Bounding an observable with 2-RDM conditions: one C=O bond and two lone pairs of the molecule CCC(C)=C=O

The molecule C₅H₈O (SMILES CCC(C)=C=O, with its heavy atoms numbered from the left). Bond lengths in Å: C5–O 1.17. We keep 8 electrons in 6 localized RHF/6-31G orbitals, and freeze the other 38. Filled in the mean field: 1 = σ(C5–O), 2 = sp(O), 3 = π(C5–O), 4 = p(O). Empty: 5 = π*(C5–O), 6 = σ*(C5–O).

H = Σ h_pq E_pq + ½ Σ (pq|rs)(E_pq E_rs − δ_qr E_ps), where E_pq = a_p†a_q + b_p†b_q, and a and b annihilate up and down electrons. Our bounds are for this finite model, defined by these rounded integrals, with h_pq = h_qp, (pq|rs) = (qp|rs) = (rs|pq) and all others zero. All energies are in millihartree.
h11 = −5858, h22 = −5292, h33 = −4678, h44 = −4933, h55 = −3649, h66 = −3976, h12 = −314, h16 = 822, h26 = 57, h35 = 856
(11|11) = 909, (11|22) = 574, (11|33) = 644, (11|44) = 661, (11|55) = 587, (11|66) = 785, (22|22) = 884, (22|33) = 610, (22|44) = 689, (22|55) = 475, (22|66) = 566, (33|33) = 604, (33|44) = 586, (33|55) = 524, (33|66) = 598, (44|44) = 706, (44|55) = 482, (44|66) = 609, (55|55) = 569, (55|66) = 577, (66|66) = 732
(12|12) = 17, (13|13) = 80, (14|14) = 76, (15|15) = 31, (16|16) = 176, (23|23) = 73, (24|24) = 97, (25|25) = 47, (26|26) = 39, (34|34) = 28, (35|35) = 152, (36|36) = 35, (45|45) = 13, (46|46) = 33, (56|56) = 49
(11|12) = −7, (11|16) = −96, (11|26) = −64, (11|35) = −64, (22|12) = 22, (22|16) = −148, (22|26) = 61, (22|35) = −202, (33|12) = 20, (33|16) = −92, (33|26) = −22, (33|35) = −109, (44|12) = 33, (44|16) = −143, (44|26) = −9, (44|35) = −144, (55|12) = −8, (55|16) = 7, (55|26) = −43, (55|35) = 15, (66|12) = −9, (66|16) = −70, (66|26) = −49, (66|35) = −46
(12|16) = −33, (12|26) = −1, (12|35) = −32, (13|15) = −3, (13|23) = 39, (13|25) = −39, (13|36) = −11, (13|56) = 54, (14|24) = 51, (14|46) = −29, (15|23) = −21, (15|25) = 7, (15|36) = 31, (15|56) = 12, (16|26) = −22, (16|35) = 125, (23|25) = −55, (23|36) = −17, (23|56) = 15, (24|46) = −22, (25|36) = 6, (25|56) = −24, (26|35) = −28, (34|45) = −15, (36|56) = 3

We want two-sided bounds on A = E43², twice the amplitude for moving a pair from π(C5–O) to p(O), in the lowest singlet. Which conditions matter for it? The variational 2-RDM (two-electron reduced density matrix) lower bound, or bootstrap, is a semidefinite program. Its unknowns are the one- and two-body moments (expectation values), and it minimizes ⟨H⟩ under conditions that the true state meets. The moments that it finds, the minimizer, need not be those of any state. They can be taken real, and averaged over spin rotations and the changes of orbitals' signs that leave H unchanged. We start with the sum rules ⟨N⟩ = 8, ⟨E_pq N⟩ = 8⟨E_pq⟩ and ⟨S²⟩ = 0, and with ⟨O†O⟩ ≥ 0 for every O that removes two electrons (the P condition), adds two (Q) or moves one (G). To bound A, we minimize ⟨A⟩ or ⟨−A⟩ instead, with the ceiling ⟨H⟩ ≤ −24161.01, which is just above the energy of the trial state. At each step we try further conditions, going on to larger ones, up to a limit, if none gains much. We shortlist them by their results, and from that list keep the cheapest that narrows the range at least two thirds as much as the best. Tables also give the gain in the energy bound.

For orbital 1, say, α1 = a1†a1, β1 = b1†b1, α1′ = 1 − α1, n1 = E11, m1 = 2 − n1, S1 is its spin, and z1 and s1 project on zero and single occupation. A configuration lists the number of electrons in each orbital. We compare with a trial state, here the lowest singlet eigenvector, at −24161.018. Its main configurations, with their weights rounded down, are 222200 96.4%, 220220 1.8%, 121211 0.79%, 221210 0.29%, 022202 0.24%, 211211 0.14%. Numbers are computed in floating point unless they are called proved. Proved bounds are rounded outwards. Unproved energies and gains can be off by 1 in their last digit, as we round them so that they add up. Working uses the printed numbers, an expectation value given without working uses the unrounded moments, and a 0 may be a small number rounded.

The trial state has ⟨A⟩ = 0.00245. Adding λA to H, made Hermitian, would change its energy by λ⟨A⟩ − ½χλ² to second order, with χ = 0.0403 per hartree. So actual states with a small extra energy g can shift ⟨A⟩ by about √(2χg). P, Q and G bound the energy by −24162.666, which is g = 1.656 below the ceiling, and that suggests a range of ±0.01155. Diagonalizing H + λA for all λ shows that actual singlet states within that g shift it by −0.01192 and +0.01207 at most.

Step 1. The range is −0.01118 to 0.01541, a width of 0.02659. We always look at the end that is further from the trial state's value. Here that is the lower end, the minimizer of ⟨A⟩. We show a few of the moments, rounded, in units of 10⁻⁵. We mostly pick ones that differ a lot from the trial state's, or that A or a test below depends on.
moment | meaning | trial state | minimizer
m4 | holes in p(O) | 53 | 392
n5 | electrons in π*(C5–O) | 5146 | 6267
z3 | π(C5–O) empty | 1908 | 2366
z4 | p(O) empty | 26 | 189
S4·S5 | spin correlation of p(O) and π*(C5–O) | 0 | −47
E43² | a pair from π(C5–O) to p(O) | 245 | −1118
E53² | a pair from π(C5–O) to π*(C5–O) | −26837 | −29102
Against the trial state, the minimizer changes the terms of H that move no electrons by +7.26. Among the others, it saves most on moving a pair from π(C5–O) to π*(C5–O) (−3.44), then two electrons from σ(C5–O) and π(C5–O) to π*(C5–O) and σ*(C5–O) (−1.47), then a pair from σ(C5–O) to σ*(C5–O) (−1.24).

To find the numbered tests, we scan thousands of simple inequalities at the minimizer, and pick a few that it breaks, favouring short ones with a large estimated gain.

Erdahl's T2 condition is ⟨O†O + OO†⟩ ≥ 0 for any sum O of products of a creator followed by two annihilators. The three-body terms cancel.
(1) This tests the spins and occupations of σ(C5–O), π(C5–O) and π*(C5–O) with the T2 operators u = b4†a4a5, v = b3†a3a5 and w = b1†a1a5, writing (u,v) for ⟨u†v + vu†⟩.
(u,u) = ⟨α4β4′α5 + α4′β4α5′⟩ = ⟨α4′ − α4′β4′ − α4′α5 + β4′α5⟩ = 196 − 189 − 175 + 144 = −24, which is already impossible
(v,v) = ⟨α3β3′α5 + α3′β3α5′⟩ = ⟨α3′ − α3′β3′ − α3′α5 + β3′α5⟩ = 2926 − 2366 − 2876 + 2405 = 89
(w,w) = ⟨α1β1′α5 + α1′β1α5′⟩ = ⟨α1′ − α1′β1′ − α1′α5 + β1′α5⟩ = 719 − 313 − 233 + 376 = 549
(u,v) = ⟨−a3†b4†b3a4⟩ = −7
(u,w) = ⟨−a1†b4†b1a4⟩ = 19
(v,w) = ⟨−a1†b3†b1a3⟩ = −242
For O = 3u + 2v + w, (O,O) = 9(−24) + 4(89) + 549 + 12(−7) + 6(19) + 4(−242) = −249, which is impossible. The trial state gives 49.

(2) The spin of p(O) can't pair fully with π(C5–O) and π*(C5–O) at once. They have spin j ≤ 1, and its product with a spin ½ is at least −(j + 1)/2. So S4·(S3 + S5) ≥ −s4.
⟨s4 + S3·S4 + S4·S5⟩ = 14 + (−11) + (−47) = −44, which is impossible. The trial state gives 0.

(3) X = β4′ + α5 − α4′ takes integer values, so X(X − 1) ≥ 0.
⟨½X(X − 1)⟩ = ⟨α4′ − α4′β4′ − α4′α5 + β4′α5⟩ = 196 − 189 − 175 + 144 = −24, which is impossible. The trial state gives 0.

T1 is like T2, but for products of three annihilators. Braces limit O to some orbitals. Three sets in braces give the orbitals for each of O's three factors. Doublet or quartet limits O to that spin. We can ask that a few orbitals have a positive reduced density matrix, with only the electron numbers and spins that the other orbitals can complete. Its higher moments are new unknowns, shared with any other condition on those orbitals. The Brillouin conditions are ⟨[H, E_pq]⟩ = 0, which holds in any eigenstate.
A condition's cost is its number of Lagrange multipliers: one for an equation or inequality, and r(r + 1)/2 for each spin block with r rows, which makes 2034 for P, Q and G.
To search for good orbitals for a type of condition, we estimate the gains of many choices for the end that we look at, solve with up to three of the most promising, and list the best for that end. Other candidates may just take the orbitals of a numbered test. In all we solve with 15 conditions, and list 10. From a long list like this one we also drop some at random, but never the best of all for that end.
condition | cost | energy gain | least ⟨A⟩ | greatest ⟨A⟩ | width
(2) alone | 1 | 0.023 | −0.01085 | 0.01520 | 0.02605
(3) alone | 1 | 0.015 | −0.01093 | 0.01522 | 0.02615
(1) with any coefficients | 6 | 0.018 | −0.01082 | 0.01519 | 0.02601
Brillouin conditions | 15 | 0.000 | −0.01118 | 0.01541 | 0.02659
T1 on {6}{5,6}{1,2,3,5} | 72 | 0.025 | −0.01107 | 0.01509 | 0.02616
density matrix of {1,2,6} | 91 | 0.252 | −0.00988 | 0.01460 | 0.02448
density matrix of {3,4,5} | 91 | 0.024 | −0.01083 | 0.01517 | 0.02600
T2 on {1,3,4}†{5}{1,3,4} | 216 | 0.018 | −0.01082 | 0.01518 | 0.02600
quartet T2 on {1,3,5,6} | 300 | 0.504 | −0.00859 | 0.01277 | 0.02136
quartet T2 on {1,2,3,6}†{1,5,6}{3,5,6} | 300 | 0.545 | −0.00829 | 0.01260 | 0.02089
The Brillouin conditions close 0% of the energy gap, and 0% of the range. We keep quartet T2 on {1,2,3,6}†{1,5,6}{3,5,6}.

Step 2. We look at the lower end, the minimizer of ⟨A⟩. The unit is now 10⁻⁴.
moment | meaning | trial state | minimizer
m3 | holes in π(C5–O) | 505 | 564
n5 | electrons in π*(C5–O) | 515 | 594
m1n6 | holes in σ(C5–O) times electrons in σ*(C5–O) | 190 | 206
E43² | a pair from π(C5–O) to p(O) | 24 | −83
E53² | a pair from π(C5–O) to π*(C5–O) | −2684 | −2884

(4) This tests the amplitude for moving an electron from σ(C5–O) to sp(O) with the T1 operators u = a1b5a6, v = b1a5a6 and w = a2b5a6.
(u,u) = ⟨α1β5α6 + α1′β5′α6′⟩ = ⟨α1′ − α1′β5 − α1′α6 + β5α6⟩ = 72 − 33 − 68 + 40 = 11
(v,v) = ⟨β1α5α6 + β1′α5′α6′⟩ = ⟨β1′ − β1′α5 − β1′α6 + α5α6⟩ = 72 − 33 − 35 + 20 = 24
(w,w) = ⟨α2β5α6 + α2′β5′α6′⟩ = ⟨α2′ − α2′β5 − α2′α6 + β5α6⟩ = 19 − 12 − 14 + 40 = 33
(u,v) = ⟨−a1†b5†b1a5⟩ = 14
(u,w) = ⟨−a2†a1 + a2†a1β5 + a2†a1α6⟩ = −27 + 13 + 26 = 12
(v,w) = ⟨−a2†b5†b1a5⟩ = −5
For O = 5u − 3v − 2w, (O,O) = 25(11) + 9(24) + 4(33) − 30(14) − 20(12) + 12(−5) = −97, which is impossible. The trial state gives 21.8.

T2′ extends T2 by letting each of its two squares add its own single annihilators, on any of the same orbitals, to O. A triangle inequality says that the probabilities of an occupation pattern on three spin orbitals and of its opposite have a nonnegative sum.
We solve with 26 conditions, and list 10.
condition | cost | energy gain | least ⟨A⟩ | greatest ⟨A⟩ | width
T1 on {5}{6}{1,2} | 13 | 0.021 | −0.00816 | 0.01242 | 0.02058
Brillouin conditions | 15 | 0.003 | −0.00824 | 0.01256 | 0.02080
T2′ on {4,5} | 81 | 0.000 | −0.00828 | 0.01260 | 0.02088
T1 on {1,2,5,6} | 220 | 0.032 | −0.00811 | 0.01235 | 0.02046
quartet T2 on {1,2,3,6} | 300 | 0.119 | −0.00742 | 0.01201 | 0.01943
T2 on {3,5}†{3,5}{1,2,6} | 378 | 0.106 | −0.00760 | 0.01187 | 0.01947
all triangle inequalities | 440 | 0.000 | −0.00828 | 0.01255 | 0.02083
T1 on {1,2,3,5,6} | 875 | 0.194 | −0.00732 | 0.01201 | 0.01933
T2′ on {1,2,3,5}†{1,5,6}{1,5,6} | 1159 | 0.300 | −0.00623 | 0.01095 | 0.01718
quartet T2 on {1,2,3,5,6} | 1275 | 0.613 | −0.00425 | 0.00895 | 0.01320
We keep quartet T2 on {1,2,3,5,6}.

Step 3. We look at the lower end, the minimizer of ⟨A⟩.
moment | meaning | trial state | minimizer
m3 | holes in π(C5–O) | 505 | 527
n5 | electrons in π*(C5–O) | 515 | 546
E43² | a pair from π(C5–O) to p(O) | 24 | −43
E53² | a pair from π(C5–O) to π*(C5–O) | −2684 | −2759
E61E53 | electrons from σ(C5–O) to σ*(C5–O) and from π(C5–O) to π*(C5–O) | −1615 | −1659

We solve with 18 conditions, and list 10.
condition | cost | energy gain | least ⟨A⟩ | greatest ⟨A⟩ | width
Brillouin conditions | 15 | 0.000 | −0.00425 | 0.00895 | 0.01320
quartet T1 | 210 | 0.000 | −0.00425 | 0.00895 | 0.01320
T1 on {1,2,3,4} | 220 | 0.000 | −0.00425 | 0.00895 | 0.01320
T2′ on {1,2,3} | 606 | 0.000 | −0.00425 | 0.00895 | 0.01320
T1 on {1,2,4,5,6} | 875 | 0.001 | −0.00418 | 0.00895 | 0.01313
density matrices of {1,2,4,5} and {1,2,4,6} | 1014 | 0.046 | −0.00368 | 0.00867 | 0.01235
quartet T2 on {1,3,4,5,6} | 1275 | 0.015 | −0.00403 | 0.00891 | 0.01294
all of T1 | 2695 | 0.044 | −0.00377 | 0.00867 | 0.01244
quartet T2 | 4095 | 0.024 | −0.00392 | 0.00885 | 0.01277
T2 on {1,2,3,4,5,6}†{3,4,5,6}{1,3,4,5,6} | 12270 | 0.079 | −0.00358 | 0.00847 | 0.01205
We keep the density matrices of {1,2,4,5} and {1,2,4,6}.

Step 4. We look at the upper end, the minimizer of ⟨−A⟩.
moment | meaning | trial state | minimizer
m4 | holes in p(O) | 5 | 22
n5 | electrons in π*(C5–O) | 515 | 555
E43² | a pair from π(C5–O) to p(O) | 24 | 87
E53² | a pair from π(C5–O) to π*(C5–O) | −2684 | −2761
E61E53 | electrons from σ(C5–O) to σ*(C5–O) and from π(C5–O) to π*(C5–O) | −1615 | −1653

We solve with 10 conditions, and list 8.
condition | cost | energy gain | least ⟨A⟩ | greatest ⟨A⟩ | width
Brillouin conditions | 15 | 0.000 | −0.00368 | 0.00867 | 0.01235
quartet T1 | 210 | 0.000 | −0.00368 | 0.00867 | 0.01235
density matrices of {1,2,3}, {1,3,4}, {1,3,5} and {1,3,6} | 364 | 0.008 | −0.00363 | 0.00859 | 0.01222
density matrix of {1,2,3,5} | 507 | 0.061 | −0.00324 | 0.00821 | 0.01145
all of T1 | 2695 | 0.015 | −0.00358 | 0.00856 | 0.01214
quartet T2 on {1,2,3,4,6}†{1,3,4,5,6}{2,3,4,5,6} | 2850 | 0.000 | −0.00368 | 0.00866 | 0.01234
T2′ on {3,5,6}†{1,2,3,5,6}{1,2,3,5,6} | 4120 | 0.135 | −0.00269 | 0.00765 | 0.01034
T2 on {1,2,3,5,6}†{1,3,5}{1,2,3,5,6} | 6600 | 0.157 | −0.00253 | 0.00769 | 0.01022
We keep T2′ on {3,5,6}†{1,2,3,5,6}{1,2,3,5,6}.

Step 5. We look at the upper end, the minimizer of ⟨−A⟩.
moment | meaning | trial state | minimizer
m4 | holes in p(O) | 5 | 18
m4n5 | holes in p(O) times electrons in π*(C5–O) | 2 | 27
E43² | a pair from π(C5–O) to p(O) | 24 | 77
E53² | a pair from π(C5–O) to π*(C5–O) | −2684 | −2731
E61E53 | electrons from σ(C5–O) to σ*(C5–O) and from π(C5–O) to π*(C5–O) | −1615 | −1639

We solve with 8 conditions, and list 6.
condition | cost | energy gain | least ⟨A⟩ | greatest ⟨A⟩ | width
Brillouin conditions | 15 | 0.000 | −0.00269 | 0.00765 | 0.01034
density matrices of {1,2,3}, {1,3,4}, {1,3,5} and {1,3,6} | 364 | 0.007 | −0.00261 | 0.00757 | 0.01018
T2′ on {1,2,3,5}†{5,6}{1,5,6} | 981 | 0.057 | −0.00222 | 0.00715 | 0.00937
doublet T1 | 2485 | 0.012 | −0.00261 | 0.00750 | 0.01011
all of T1 | 2695 | 0.012 | −0.00261 | 0.00750 | 0.01011
T2′ on {1,2,3,4} | 2928 | 0.000 | −0.00269 | 0.00765 | 0.01034
We keep T2′ on {1,2,3,5}†{5,6}{1,5,6}.

Step 6. We look at the upper end, the minimizer of ⟨−A⟩.
moment | meaning | trial state | minimizer
m4 | holes in p(O) | 5 | 16
n5 | electrons in π*(C5–O) | 515 | 541
E43² | a pair from π(C5–O) to p(O) | 24 | 72
E53² | a pair from π(C5–O) to π*(C5–O) | −2684 | −2726
E54² | a pair from p(O) to π*(C5–O) | −141 | −460

The stability condition is ⟨[O†, [H, O]]⟩ ≥ 0 for every combination O of the E_pq, which keeps N and S and so can't lower the energy.
We solve with 17 conditions, and list 10.
condition | cost | energy gain | least ⟨A⟩ | greatest ⟨A⟩ | width
Brillouin conditions | 15 | 0.000 | −0.00222 | 0.00715 | 0.00937
density matrices of {1,2,3}, {1,3,4}, {1,3,5} and {1,3,6} | 364 | 0.004 | −0.00219 | 0.00709 | 0.00928
T2 on {1,2,3} | 423 | 0.000 | −0.00222 | 0.00715 | 0.00937
all triangle inequalities | 440 | 0.000 | −0.00222 | 0.00715 | 0.00937
density matrix of {1,2,5,6} | 507 | 0.023 | −0.00198 | 0.00696 | 0.00894
stability condition | 666 | 0.000 | −0.00222 | 0.00715 | 0.00937
T2′ on {1,2,5,6} | 2928 | 0.001 | −0.00221 | 0.00714 | 0.00935
T2′ on {1,2,3,6}†{1,2,5,6}{1,2,3,5,6} | 6491 | 0.057 | −0.00161 | 0.00676 | 0.00837
T2 on {1,2,3,5,6} | 9150 | 0.055 | −0.00165 | 0.00674 | 0.00839
T2′ on {1,2,3,5,6} | 10455 | 0.182 | 0.00041 | 0.00518 | 0.00477
We keep T2′ on {1,2,3,5,6}.

For comparison, we add whole conditions to P, Q and G in place of ours.
condition | cost | energy gap | width | width with the Brillouin conditions too
all of T1 | 2695 | 0.751 | 0.01736 | 0.01735
all of T2′ | 30201 | 0.020 | 0.00306 | 0.00306

For the conditions that we kept, the Lagrange multipliers write A and −A as constants plus terms with nonnegative expectation values (sum-of-squares certificates, too long to print). Rounding them and the trial state, checking in exact arithmetic and rounding the result outwards proves 0.00040 ≤ ⟨A⟩ ≤ 0.00518.